Whole electrons as constraints: trans-diazene (HNNH) as the N1–N2 bond stretches, (8e, 8o)

The model geometry is planar C2h, with these bond lengths in Å: N1–N2 1.23; N1–H1, N2–H2 1.04. Angle: H1–N1–N2 107°. Dihedral: H1–N1–N2–H2 180°. From there N1–N2 is set to r = 1.23, 2.5, 3.1 and 3.9 Å, the pieces moving rigidly. At each point H is the Coulomb Hamiltonian of 8 electrons in the 8 active orbitals of a ¹Ag CASSCF/cc-pVDZ solution, with 4 inner orbitals (2 ag, 2 bu) kept full. This finite model is defined by its integrals in double precision, and its lower bounds say nothing about the continuum.

The active orbitals are rotated to diagonalize their Löwdin population on one side of the bond, A (H1 and N1), assigned to A if that exceeds ½, and made natural within each side. At 3.9 Å, A has orbitals 1, 2, 3 and 4 of these (C2h labels; each is a mixture of the two symmetries shown):
1 (ag/bu): σ(N1–H1); N1 2p 55%, H1 1s 38%
2 (ag/bu): N1 2p
3 (bg/au): N1 2pπ
4 (ag/bu): σ*(N1–H1); H1 1s 57%, N1 2p 30%
5 (ag/bu): σ(N2–H2); N2 2p 55%, H2 1s 38%
6 (ag/bu): N2 2p
7 (bg/au): N2 2pπ
8 (ag/bu): σ*(N2–H2); H2 1s 57%, N2 2p 30%

E(r) is H's lowest singlet eigenvalue, in millihartree (mEh) from −110.140 hartree, and the stretching energy is E(3.9 Å) − E(1.23 Å). Do the density-matrix lower bounds share out fractions of an electron, and what does it buy to forbid that?

Energy bounds are rounded outwards (lower ones down, upper ones up). The gaps and percentages that follow come from the printed numbers.

⟨H⟩ is linear in the one- and two-electron density matrices (the moments), so its minimum under conditions that every state obeys is a lower bound, here certified in interval arithmetic. The minimizing moments are called the optimum. With annihilators a, occupations n = a†a and their total N, ⟨B†B⟩ ≥ 0 for any linear combination B of monomials aa (D), a†a† (Q) or a†a (G). For aaa (T1) or a†aa (T2), the three-electron terms cancel in ⟨B†B + BB†⟩ ≥ 0. The moments are spin-invariant, and obey the sum rules ⟨X(N − 8)⟩ = ⟨XS_z⟩ = 0 for X = 1 or a†a.

A count K, meaning a sum of occupations with integer coefficients, has integer eigenvalues, so ⟨(K − j)(K − j − 1)⟩ ≥ 0 for every whole j. This cut is linear in the moments. It says that if ⟨K⟩ has the fractional part f, then K's variance is at least f(1 − f), where G only asks for 0.

Full CI gives a numerically exact trial state Ψ, and a stretching energy of 173.832 mEh. Each lower bound below is followed by its gap to the trial energy, as a share of that. N_A counts the active electrons on A, and is listed by its mean and variance (rounded and uncertified).
r | E ≤ | N_A in Ψ | E ≥ by DQG | its N_A | E ≥ by DQG+T1+T2 | its N_A
1.23 Å | −0.392 | 4.000, 0.634 | −11.80 (6.6%) | 4.000, 0.605 | −0.871 (0.28%) | 4.000, 0.632
2.5 Å | 169.678 | 4.000, 0.039 | 158.26 (6.6%) | 4.000, 0.046 | 169.265 (0.24%) | 4.000, 0.039
3.1 Å | 172.297 | 4.000, 0.005 | 166.00 (3.6%) | 4.000, 0.010 | 172.243 (0.031%) | 4.000, 0.005
3.9 Å | 173.440 | 4.000, 0.000 | 169.17 (2.5%) | 4.000, 0.002 | 173.436 (0.0023%) | 4.000, 0.000
At 3.9 Å neither optimum clearly breaks the cut for N_A, but other counts can still be too sharp.

At 3.9 Å, Ψ has the leading weights |21102110⟩ 0.968, |01122110⟩ 0.011, |21100112⟩ 0.011, |11112110⟩ 0.0049 (digits are occupations), and the mean occupations 1.97, 1.00, 1.00, 0.03, 1.97, 1.00, 1.00, 0.03. The DQG optimum has 1.97, 1.00, 1.00, 0.03, 1.97, 1.00, 1.00, 0.03. A search over coefficients 0 and ±1 now adds, at first one at a time, cuts that are violated by over 0.001 (n with no arrow counts both spins). Each line describes the optimum under the cuts above it, only the first few are shown, and a sum marked ≈ was taken before rounding. From DQG, each line's cut is the best of up to six tried.

From DQG, where E ≥ 169.17:
K = n₁↑ + n₃↑ + n₄↑ + n₆↑ + n₇↑ − n₅↑ − n₈↑ has the mean 1.500 and the variance 0.233, below 0.500×0.500 = 0.250 (in Ψ, 1.500 and 0.260). Imposing ⟨(K − 1)(K − 2)⟩ ≥ 0 gives E ≥ 169.18, with 0.2% of the gap closed.
K = n₂↓ + n₃↓ + n₅↓ + n₇↓ + n₈↓ − n₁↓ − n₄↓ has the mean 1.500 and the variance 0.233, below 0.500×0.500 = 0.250 (in Ψ, 1.500 and 0.260). Imposing ⟨(K − 1)(K − 2)⟩ ≥ 0 gains next to nothing.
K = n₁↑ + n₂↑ + n₄↑ + n₆↑ + n₇↑ − n₅↑ − n₈↑ has the mean 1.500 and the variance 0.238, below 0.500×0.500 = 0.250 (in Ψ, 1.500 and 0.260). Imposing ⟨(K − 1)(K − 2)⟩ ≥ 0 gives E ≥ 169.35, with 4.2% of the gap closed so far.
K = n₁↑ + n₂↓ + n₃↓ + n₄↑ + n₆↓ + n₇↓ − n₁↓ − n₂↑ − n₃↑ − n₄↓ − n₆↑ has the mean 0.5000 and the variance 0.2425, below 0.5000×0.5000 = 0.2500 (in Ψ, 0.5000 and 0.3069). Imposing ⟨K(K − 1)⟩ ≥ 0 gives E ≥ 169.38, with 4.9% of the gap closed so far.

At 2.5 Å, the orbitals are 1 [σ(N1–H1), ag/bu], 2 [N1 2p, ag/bu], 3 [N1 2pπ, bg/au], 4 [σ*(N1–H1), ag/bu], 5 [σ(N2–H2), ag/bu], 6 [N2 2p, ag/bu], 7 [N2 2pπ, bg/au] and 8 [σ*(N2–H2), ag/bu], with the first 4 on A. Ψ has the leading weights |21102110⟩ 0.929, |22102010⟩ 0.017, |20102210⟩ 0.017, |01122110⟩ 0.011, and the mean occupations 1.97, 1.00, 1.00, 0.03, 1.97, 1.00, 1.00, 0.03. The DQG optimum has 1.97, 1.00, 1.00, 0.03, 1.97, 1.00, 1.00, 0.03.

From DQG, where E ≥ 158.26:
K = n₁↑ + n₄↑ + n₆↑ + n₈↓ − n₁↓ − n₄↓ − n₈↑ has the mean 0.5002 and the variance 0.2451, below 0.5002×0.4998 = 0.2500 (in Ψ, 0.5003 and 0.2674). Imposing ⟨K(K − 1)⟩ ≥ 0 gains next to nothing.
K = n₂↑ + n₅↑ + n₈↑ has the mean 1.4998 and the variance 0.2469, below 0.4998×0.5002 = 0.2500 (in Ψ, 1.5000 and 0.2517). Imposing ⟨(K − 1)(K − 2)⟩ ≥ 0 gives E ≥ 158.33, with 0.6% of the gap closed so far.
K = n₁↑ + n₃↓ + n₄↑ − n₅↑ − n₈↑ has the mean 0.5002 and the variance 0.2464, below 0.5002×0.4998 = 0.2500 (in Ψ, 0.5000 and 0.2574). Imposing ⟨K(K − 1)⟩ ≥ 0 gives E ≥ 158.38, with 1.1% of the gap closed so far.

The lower bounds after up to 41 such cuts each (at most 12 a round), with the share of each gap that the cut for N_A alone closes, and that all of them close (– if the search found none violated by over 0.001 at the start, or there was no gap):
r | DQG and cuts | N_A alone | all cuts | DQG+T1+T2 and cuts | N_A alone | all cuts
1.23 Å | −11.80 (6.6%) | – | – | −0.871 (0.28%) | – | –
2.5 Å | 158.39 (6.5%) | – | 1.1% | 169.265 (0.24%) | – | –
3.1 Å | 166.20 (3.5%) | – | 3.2% | 172.243 (0.031%) | – | –
3.9 Å | 169.55 (2.2%) | – | 8.9% | 173.436 (0.0023%) | – | –

At 3.9 Å, DQG with cuts (24 s, the whole search included) is still looser than DQG+T1+T2 without (7.7 s). In this orbital space the stretching energy is at least 169.17 − (−0.392) = 169.562 mEh by DQG, and at least 173.436 − (−0.392) = 173.828 by DQG+T1+T2.